Building the Kantorovich potential of six electrons on 11 sites of a triangular lattice

A finite lattice model has six electrons, at most one per site. Along two unit vectors at 60°, the sites are A (2,0), B (0,2), C (1,2), D (2,2), E (3,2), F (0,3), G (1,3), H (2,3), J (3,3), K (1,4), L (2,4). The softened Coulomb pair energy 300/√(r² + 4) is rounded to w = 134, 113, 106, 90, 83, 75, 73, 67 at squared distances r² = 1, 3, 4, 7, 9, 12, 13, 16. The mean occupations are ρ = A 0.9, B 0.9, C 0.9, D 0.6, E 0.4, F 0.8, G 0.5, H 0.3, J 0.2, K 0.3, L 0.2. A plan is a mixture of configurations (lists of occupied sites) with these means, and V is the least mean repulsion of any plan. No quantum state with these occupations has less.

The pair energies are
    B   C   D   E   F   G   H   J   K   L
A 106 113 106  90  90  90  83  73  73  67
B     134 106  83 134 113  90  73  90  75
C         134 106 134 134 113  90 106  90
D             134 113 134 134 113 113 106
E                  90 113 134 134 106 113
F                     134 106  83 113  90
G                         134 106 134 113
H                             134 134 134
J                                 113 134
K                                     134

Given any potential u on the sites, call a configuration's repulsion minus its sum of u its net energy. If c is the lowest of the 462 net energies, averaging gives V ≥ c + Σ u_i ρ_i. Start from the Hartree potential Σ_{j≠i} w_ij ρ_j, rounded: u = A 489, B 560, C 621, D 640, E 581, F 593, G 660, H 637, J 554, K 599, L 553. The lowest is ABDGJK, with c = 1543 − 489 − 560 − 640 − 660 − 554 − 599 = −1959, so V ≥ −1959 + 3516 = 1557.

If every lowest configuration has at most k electrons in a set S, but ρ(S) > k, raising u on S by δ gains δ(ρ(S) − k), until a fuller configuration ties. Each step scans many sets for an S with a large gain. It lists the configurations that are lowest, then one that ties with them soonest and its present net energy.
1. S = ABCDEF has ρ = 4.5 but gets 3 from ABDGJK. ABDEGK has 4 there, at 1591 − 489 − 560 − 640 − 581 − 660 − 599 = −1938, so δ = 21. Now u = (510, 581, 642, 661, 602, 614, 660, 637, 554, 599, 553), c = −2022, V ≥ 1588.5.
2. S = ABCDFG has ρ = 4.6 but gets 4 from ABDEGK, ABDGJK. ABDFGJ has 5 there, at 1574 − 510 − 581 − 661 − 614 − 660 − 554 = −2006, so δ = 16. Now u = (526, 597, 658, 677, 602, 630, 676, 637, 554, 599, 553), c = −2086, V ≥ 1598.1.
3. S = ABCF has ρ = 3.5 but gets at most 3 from ABDEGK, ABDFGJ, ABDGJK. ABCEFL has 4 there, at 1515 − 526 − 597 − 658 − 602 − 630 − 553 = −2051, so δ = 35. Now u = (561, 632, 693, 677, 602, 665, 676, 637, 554, 599, 553), c = −2191, V ≥ 1615.6.
4. S = BCDGHK has ρ = 3.5 but gets at most 3 from ABCEFL, ABDFGJ. ABDFHK has 4 there, at 1591 − 561 − 632 − 677 − 665 − 637 − 599 = −2180, so δ = 11. Now u = (561, 643, 704, 688, 602, 665, 687, 648, 554, 610, 553), c = −2224, V ≥ 1621.1.
5. S = C has ρ = 0.9 but gets none from ABDFGJ, ABDFHK. ABCDHK has 1 there, at 1635 − 561 − 643 − 704 − 688 − 648 − 610 = −2219, so δ = 5. Now u = (561, 643, 709, 688, 602, 665, 687, 648, 554, 610, 553), c = −2224, V ≥ 1625.6.
6. S = CEFGL has ρ = 2.8 but gets at most 2 from ABCDHK, ABCFHJ, ABDFGJ, ABDFHK. ABCEFH has 3 there, at 1606 − 561 − 643 − 709 − 602 − 665 − 648 = −2222, so δ = 2. Now u = (561, 643, 711, 688, 604, 667, 689, 648, 554, 610, 555), c = −2228, V ≥ 1627.2.
7. S = CFG has ρ = 2.2 but gets 2 from ABCEFH, ABCEFK, ABCFHJ, ABDFGJ. ACDFGJ has 3 there, at 1647 − 561 − 711 − 688 − 667 − 689 − 554 = −2223, so δ = 5. Now u = (561, 643, 716, 688, 604, 672, 694, 648, 554, 610, 555), c = −2238, V ≥ 1628.2.
8. S = ABCDFGHK has ρ = 5.2 but gets 5 from ABCEFH, ABCEFK, ABCFHJ, ABDFGJ, ACDFGJ, ACDFGL. ABDFGH has 6 there, at 1673 − 561 − 643 − 688 − 672 − 694 − 648 = −2233, so δ = 5. Now u = (566, 648, 721, 693, 604, 677, 699, 653, 554, 615, 555), c = −2263, V ≥ 1629.2.
9. S = BCFG has ρ = 3.1 but gets 3 from ABCEFH, ABCEFK, ABCFHJ, ABDFGH, ABDFGJ, ACDFGJ, ACDFGL. ABCFGJ has 4 there, at 1607 − 566 − 648 − 721 − 677 − 699 − 554 = −2258, so δ = 5. Now u = (566, 653, 726, 693, 604, 682, 704, 653, 554, 615, 555), c = −2278, V ≥ 1629.7.
10. S = BCD has ρ = 2.4 but gets 2 from ABCEFH, ABCEFK, ABCFGJ, ABCFHJ, ABDFGH, ABDFGJ, ACDFGJ, ACDFGL. ABCDFH has 3 there, at 1696 − 566 − 653 − 726 − 693 − 682 − 653 = −2277, so δ = 1. Now u = (566, 654, 727, 694, 604, 682, 704, 653, 554, 615, 555), c = −2280, V ≥ 1630.1.
11. S = ABCDEG has ρ = 4.2 but gets at most 4 from ABCDFH, ABCDFL, ABCEFH, ABCEFK, ABCFGJ, ABCFHJ, ABDFGH, ABDFGJ, ACDFGJ, ACDFGL, BCDEFK, BCDFGJ. ABCDGL has 5 there, at 1621 − 566 − 654 − 727 − 694 − 704 − 555 = −2279, so δ = 1. Now u = (567, 655, 728, 695, 605, 682, 705, 653, 554, 615, 555), c = −2284, V ≥ 1630.3.

The lowest configurations can now be mixed into ρ, and such a plan attains the bound:
probability | configuration | repulsion | sum of u
0.2 | ABCDFH | 1696 | 3980
0.2 | ABCEGK | 1591 | 3875
0.1 | ABCDFL | 1598 | 3882
0.1 | ABCEFH | 1606 | 3890
0.1 | ABCFGJ | 1607 | 3891
0.1 | ABDFGJ | 1574 | 3858
0.1 | ACDFGL | 1648 | 3932
0.1 | BCDEFK | 1696 | 3980
Hence V = 0.2·1696 + 0.2·1591 + 0.1·1598 + 0.1·1606 + 0.1·1607 + 0.1·1574 + 0.1·1648 + 0.1·1696 = 1630.3, which is 127.97 below the mean field, Σ_{i<j} w_ij ρ_i ρ_j = 1758.27. Relative to that 127.97, the gap was 57% initially, 11% after step 3, 2.4% after step 6, 0.47% after step 9 and 0.16% after step 10.

A state with this density exceeds V by its mean net energy above c. The next configurations are ABCFHJ (1 above), ABCFGH (2 above), ABDFGL (2 above), ABCFHK (3 above), ABCFHL (3 above) and BCDFJK (4 above). So any state with this density, quantum or classical, whose repulsion is at most 1630.4 has at least 90% of its probability on the 13 lowest ones.